Quantum Max Cut on a wheel of 10 with spokes to alternate sites

On 11 qubits, hᵢⱼ = (1 − SWAPᵢⱼ)/2 projects on a singlet. Bound the top eigenvalue λ of Σ hᵢⱼ over the 15 edges 1–2, 1–10, 1–11, 2–3, 3–4, 3–11, 4–5, 5–6, 5–11, 6–7, 7–8, 7–11, 8–9, 9–10, 9–11.

Bounds are rounded outwards (lower ones down, upper ones up). Percentages come from the printed bounds, and the share of λ that the matching achieves is rounded down.

Any state's score bounds λ from below. A maximum cut, {1,3,5,7,9} | {2,4,6,8,10,11}, takes every edge, and scores 15/2 as a product state. Singlets on the matching 1–11, 2–3, 4–5, 6–7, 8–9 leave 1/4 on the other edges, and score 5 + 10/4 = 7.5.

From above, a star of d edges has Σh ≤ (d+1)/2, so the positive parts of 2⟨h⟩ − 1 form a fractional matching. Its dual, yᵢ + yⱼ ≥ 1 with y = 1 on {1,3,5,7,9} (0 elsewhere), gives λ ≤ (15 + 5)/2 = 10.

Squares of Hermitian operators are nonnegative, and expand by h² = h and {hᵢⱼ, hᵢₖ} = (hᵢⱼ + hᵢₖ − hⱼₖ)/2. Images are under the 10 symmetries generated by (2 10)(3 9)(4 8)(5 7) and (1 3)(4 10)(5 9)(6 8).
  (2 − (h₁,₂ + h₁,₁₀ + h₁,₁₁))² = 4 − 2(h₁,₂ + h₁,₁₀ + h₁,₁₁) − 0.5(h₂,₁₀ + h₂,₁₁ + h₁₀,₁₁), weight 1, 5 images
The weighted sum is ≥ 0, with constant 5×4 = 20. Dropping non-edges, each coefficient of −h should reach 2:
  10 edges like 1–2: 2
  1–11, 3–11, 5–11, 7–11, 9–11: 2
So λ ≤ 20/2 = 10.

Diagonalization certifies 9.59057 ≤ λ ≤ 9.59058. Measured from the lower end, the stars are 4.3% off and these squares 4.3%. At level k of a hierarchy, a semidefinite program finds the best sum of squares of degree-k polynomials in Paulis or swaps:
  Pauli level 1 (9 moments): λ ≤ 15.0001, 56% off
  swap level 1 (123 moments): λ ≤ 9.7190, 1.3% off
  Pauli level 2 (123 moments, 0.1 s): λ ≤ 9.6412, 0.53% off
  swap level 1 plus products of two edges (370 moments, 0.3 s): λ ≤ 9.59137, 0.0083% off

Uncertified ⟨h⟩ at swap level 1 (in brackets, the top eigenstate), for one edge of each symmetry class: 0.69 (0.68) on 1–2, 0.57 (0.57) on 1–11.

Total spin 11/2 scores 0. For each lower total spin S, the top eigenvalue, and its bound from swap level 1 with ⟨hS²⟩ = S(S+1)⟨h⟩ imposed:
  S = 9/2, irrep [10,1], dimension 11 − 1 = 10: x/2 ≈ 3.366, where x² − 10x + 22 = 0; bound 3.367
  S = 7/2, irrep [9,2], dimension 55 − 11 = 44: 5.506; bound 5.693
  S = 5/2, irrep [8,3], dimension 165 − 55 = 110: 7.343; bound 7.652
  S = 3/2, irrep [7,4], dimension 330 − 165 = 165: 8.753; bound 8.994
  S = 1/2, irrep [6,5], dimension 462 − 330 = 132: 9.591; bound 9.718
Only S = 1/2 has a bound reaching λ.

By the printed squares alone, the matching achieves 7.5/10 ≥ 75.0% of λ.